A ladder of bounds on the lowest ¹Σ⁺, ³Σ⁺ and ³Π levels of BeHeH⁵⁺ (line with spacings R and 3R/2, R = 1 bohr)

Two electrons move in the continuum around fixed nuclei: H, He and Be lie on a line in that order, with spacings R and 3R/2, where R = 1. In atomic units Ĥ = h₁ + h₂ + 1/r₁₂, with h = −∇²/2 − 1/r_H − 2/r_He − 4/r_Be. Energies omit the nuclear repulsion, 2/1 + 8/1.5 + 4/2.5 ≈ 8.933. The point group is C∞v, of whose rotations about the z axis only multiples of 45° are used to sort the states. In each of the sectors ¹Σ⁺ (totally symmetric), ³Σ⁺ and ³Π (transforming like x), the levels are E₀ ≤ E₁ ≤ …, with each multiplet counted once. Enclose E₀.

Bounds are rounded outwards (lower ones and ρ down, upper ones up). Percentage gaps come from the printed numbers.

The simplest bound unites the centres. With the hydrogen-like g_A = −∇²/2 − 7/r_A, h = (1/7)g_H + (2/7)g_He + (4/7)g_Be, so dropping the repulsion and filling each g's shells gives at least −49 for singlets (1s²) and −30.625 for triplets (1s 2s). The states of h below −1.59 are counted by the eigenvalues above 1 of its Birman–Schwinger kernel. Expanding that in 1518 Sturmians, with a bound on the rest, shows that eigenvalue number 19 is at most 0.965, so there are only 18: 8×σ + 4×π + δ. Gaussian orbitals |i⟩ approximate those, and 2×π + 4×σ more allow for correlation. Bounds on their residuals prove h ≥ Σ eᵢ|i⟩⟨i| − 1.59(1 − P), where P projects on all 26. These are the main ones used below, with their radius about the centre of charge, their mean inverse distance from each kind of centre (which shows where they sit) and their e:

orbital | √⟨r²⟩ | ⟨1/r_H⟩ | ⟨1/r_He⟩ | ⟨1/r_Be⟩ | e
1σ | 0.880 | 0.40 | 0.68 | 3.99 | −9.755
2σ | 0.987 | 0.93 | 2.13 | 0.78 | −5.586
1π | 1.33 | 0.45 | 0.70 | 1.01 | −3.655
3σ | 1.44 | 1.08 | 0.99 | 0.90 | −3.509
4σ | 1.8 | 0.33 | 0.49 | 1.06 | −3.215
5σ | 2.0 | 0.75 | 0.96 | 0.58 | −2.640
2π | 1.8 | 0.62 | 0.75 | 0.66 | −2.617
3π | 2.7 | 0.33 | 0.44 | 0.51 | −1.912
4π | 2.6 | 0.51 | 0.48 | 0.47 | −1.644

¹Σ⁺ has 12·13/2 (σ⊗σ) + 6·7/2 (π⊗π) + 1·2/2 (δ⊗δ) = 100 configurations. ³Σ⁺ has 12·11/2 (σ⊗σ) + 6·5/2 (π⊗π) = 81 configurations. ³Π has 12·6 (σ⊗π) + 6·1 (π⊗δ) = 78 configurations. Without repulsion a configuration has its bare energy, the sum of its e. A state with an electron outside P is only known to lie above −9.755 − 1.59 = −11.345, a ceiling on every bound from these orbitals. Bazley's projection restores part of the repulsion: by Cauchy–Schwarz, 1/r₁₂ is at least the operator that is (Q r₁₂ Q)⁻¹ on a set Q of configurations and 0 elsewhere, so that replacement lowers every level.

Alone in Q, a configuration is lifted by 1/⟨r₁₂⟩, which is less than its true ⟨1/r₁₂⟩, while the others stay at their bare energies. The lowest few are:

sector | configuration | bare | ⟨r₁₂⟩ | bare + 1/⟨r₁₂⟩ | ⟨1/r₁₂⟩
¹Σ⁺ | (1σ)² | −9.755 − 9.755 = −19.510 | 0.5499 | −17.69 | 2.49
¹Σ⁺ | 1σ 2σ | −9.755 − 5.586 = −15.341 | 1.540 | −14.69 | 0.788
¹Σ⁺ | 1σ 3σ | −9.755 − 3.509 = −13.264 | 1.701 | −12.68 | 0.908
¹Σ⁺ | 1σ 4σ | −9.755 − 3.215 = −12.970 | 1.389 | −12.25 | 1.01
³Σ⁺ | 1σ 2σ | −9.755 − 5.586 = −15.341 | 1.570 | −14.70 | 0.714
³Σ⁺ | 1σ 3σ | −9.755 − 3.509 = −13.264 | 1.748 | −12.69 | 0.760
³Σ⁺ | 1σ 4σ | −9.755 − 3.215 = −12.970 | 1.424 | −12.27 | 0.834
³Σ⁺ | 1σ 5σ | −9.755 − 2.640 = −12.395 | 2.239 | −11.95 | 0.558
³Π | 1σ 1π | −9.755 − 3.655 = −13.410 | 1.314 | −12.65 | 0.915
³Π | 1σ 2π | −9.755 − 2.617 = −12.372 | 1.973 | −11.87 | 0.623
³Π | 1σ 3π | −9.755 − 1.912 = −11.667 | 2.519 | −11.27 | 0.494
³Π | 1σ 4π | −9.755 − 1.644 = −11.399 | 2.710 | −11.03 | 0.460

With Q made of all configurations of the lowest orbitals (7.2 s in all), each sector's first two levels are bounded as follows:

orbitals | size of Q in ¹Σ⁺ | E₀ ≥ | E₁ ≥ | size of Q in ³Σ⁺ | E₀ ≥ | E₁ ≥ | size of Q in ³Π | E₀ ≥ | E₁ ≥
1 | 1 | −17.692 | −15.341 | 0 | −15.341 | −13.264 | 0 | −13.410 | −12.372
2 | 3 | −17.677 | −14.678 | 1 | −14.705 | −13.264 | 0 | −13.410 | −12.372
4 | 4 | −17.673 | −14.677 | 1 | −14.705 | −13.264 | 2 | −12.649 | −12.372
5 | 7 | −17.657 | −14.644 | 3 | −14.680 | −12.970 | 3 | −12.649 | −12.372
7 | 16 | −17.620 | −14.641 | 10 | −14.675 | −12.642 | 5 | −12.644 | −12.372
12 | 25 | −17.606 | −14.634 | 16 | −14.671 | −12.616 | 14 | −12.632 | −11.828
18 | 47 | −17.596 | −14.632 | 34 | −14.668 | −12.613 | 36 | −12.615 | −11.815
23 | 67 | −17.548 | −14.628 | 51 | −14.665 | −12.607 | 60 | −12.588 | −11.787
26 | 100 | −17.391 | −14.608 | 81 | −14.656 | −12.582 | 78 | −12.582 | −11.784

For a normalized ψ of K symmetrized correlated Gaussians, λ = ⟨Ĥ⟩ is an upper bound and r = (Ĥ − λ)ψ is the residual. If λ < ρ ≤ E₁, then (Ĥ − E₀)(Ĥ − ρ) ≥ 0, which gives Temple's E₀ ≥ λ − ‖r‖²/(ρ − λ). Even with half its kinetic energy, h is certified to stay above −19.8. So with T the electrons' kinetic energy and any s > 0, Ĥ + c ≥ (T + s)/2 for c = 39.6 + s/2. Dividing the product by Ĥ + c discounts the residual's short wavelengths, and gives the weighted bound E₀ ≥ λ − μ(ρ + c)/(ρ − λ) for a certified μ ≥ 2⟨r|(T + s)⁻¹|r⟩. Both norms are rounded up far enough to cover the rounding of λ.

¹Σ⁺ has ρ = −14.608, s = 10 and c = 44.6:

K | λ | ‖r‖² | μ | Temple's bound | weighted bound | seconds
2 | −16.809 | 119 | 0.717 | −70.9 | −26.580 | 0.03
4 | −17.060 | 83.3 | 0.208 | −51.1 | −19.605 | 0.05
8 | −17.143 | 42.1 | 0.0461 | −33.8 | −17.689 | 0.1
16 | −17.1607 | 19.3 | 0.00745 | −24.73 | −17.2483 | 0.2
32 | −17.16375 | 8.17 | 0.000780 | −20.37 | −17.17291 | 0.6
64 | −17.164044 | 2.43 | 6.34×10⁻⁵ | −18.115 | −17.164788 | 1.5
128 | −17.1640683 | 1.31 | 3.79×10⁻⁶ | −17.677 | −17.1641128 | 5.4

In the last row ρ − λ = 2.5560683, so the weighted bound subtracts 3.79×10⁻⁶·29.992/2.5560683 ≤ 0.0000445.

³Σ⁺ has ρ = −12.582, s = 10 and c = 44.6:

K | λ | ‖r‖² | μ | Temple's bound | weighted bound | seconds
4 | −14.480 | 57.4 | 0.246 | −44.8 | −18.630 | 0.06
8 | −14.585 | 37.4 | 0.0774 | −33.3 | −15.823 | 0.1
16 | −14.624 | 24.4 | 0.0240 | −26.6 | −15.001 | 0.3
32 | −14.6348 | 8.73 | 0.00378 | −18.89 | −14.6938 | 0.6
64 | −14.63646 | 3.92 | 0.000339 | −16.55 | −14.64175 | 1.7
128 | −14.636595 | 1.60 | 2.92×10⁻⁵ | −15.416 | −14.637051 | 5.4
256 | −14.6366054 | 0.819 | 3.53×10⁻⁶ | −15.036 | −14.6366605 | 20

In the last row ρ − λ = 2.0546054, so the weighted bound subtracts 3.53×10⁻⁶·32.018/2.0546054 ≤ 0.0000551.

³Π has ρ = −11.784, s = 10 and c = 44.6 (its Gaussians also reach ³Φ, which Bazley's bound puts above −11.345):

K | λ | ‖r‖² | μ | Temple's bound | weighted bound | seconds
4 | −12.430 | 52.0 | 0.164 | −93.0 | −20.761 | 0.08
8 | −12.519 | 26.4 | 0.0459 | −48.5 | −14.569 | 0.2
16 | −12.548 | 17.9 | 0.0112 | −36.0 | −13.030 | 0.4
32 | −12.5538 | 9.63 | 0.00203 | −25.1 | −12.6404 | 1.0
64 | −12.5546 | 3.22 | 0.000280 | −16.74 | −12.5666 | 2.8
128 | −12.55475 | 1.50 | 7.47×10⁻⁵ | −14.51 | −12.55794 | 10
256 | −12.554781 | 1.29 | 1.82×10⁻⁵ | −14.23 | −12.555556 | 41

In the last row ρ − λ = 0.770781, so the weighted bound subtracts 1.82×10⁻⁵·32.816/0.770781 ≤ 0.000775.

Here are the lower bounds together. In brackets is each one's gap to the best upper bound, relative to the ionization energy (the ion's ground energy, from a separate trial function, less this level's upper bound: −9.745 + 17.164 = 7.419 for ¹Σ⁺, −9.745 + 14.636 = 4.891 for ³Σ⁺, −9.745 + 12.554 = 2.809 for ³Π).

method | ¹Σ⁺ | ³Σ⁺ | ³Π
united centres | −49 (429%) | −30.625 (327%) | −30.625 (643%)
bare | −19.510 (32%) | −15.341 (14%) | −13.410 (30%)
Bazley, one configuration | −17.692 (7.1%) | −14.705 (1.4%) | −12.650 (3.4%)
Bazley, 26 orbitals | −17.391 (3.1%) | −14.656 (0.40%) | −12.582 (0.97%)
Temple | −17.677 (6.9%) | −15.036 (8.2%) | −14.23 (60%)
weighted | −17.1641128 (0.00060%) | −14.6366605 (0.0011%) | −12.555556 (0.028%)
E₀ ∈ | [−17.1641128, −17.1640683] | [−14.6366605, −14.6366054] | [−12.555556, −12.554781]

³Σ⁺ − ¹Σ⁺ is in [2.5274078, 2.5275074], and the first row whose bound on ³Σ⁺ proves that order is "bare". ³Π − ¹Σ⁺ is in [4.6085123, 4.6093318], and the first row whose bound on ³Π proves that order is "bare". Adding at least 8.933 for the centres puts ¹Σ⁺ above −8.232, at least 5.365 above separated ground-state Be²⁺ + He²⁺ + H⁺ (at most −(4 − 5/16)² ≤ −13.597, by a screened 1s² trial function). Adding at least 8.933 for the centres puts ³Σ⁺ above −5.704, at least 4.296 above separated ground-state Be³⁺ + He⁺ + H⁺ (−8 − 2 = −10). The lowest triplet is ³Σ⁺, as the same methods give ³Π ≥ −12.555556, ³Δ ≥ −11.401 and at least −11.345 in every other sector. The last trial functions have these means, which are not bounds (Σ runs over the electrons, and equivalent centres are averaged):

state | kinetic energy | r₁₂ | 1/r₁₂ | Σ1/r_H | Σ1/r_He | Σ1/r_Be
¹Σ⁺ | 13.499 | 0.631 | 2.163 | 0.814 | 1.380 | 7.313
³Σ⁺ | 10.547 | 1.65 | 0.673 | 1.396 | 2.815 | 4.708
³Π | 9.548 | 1.55 | 0.774 | 0.896 | 1.408 | 4.791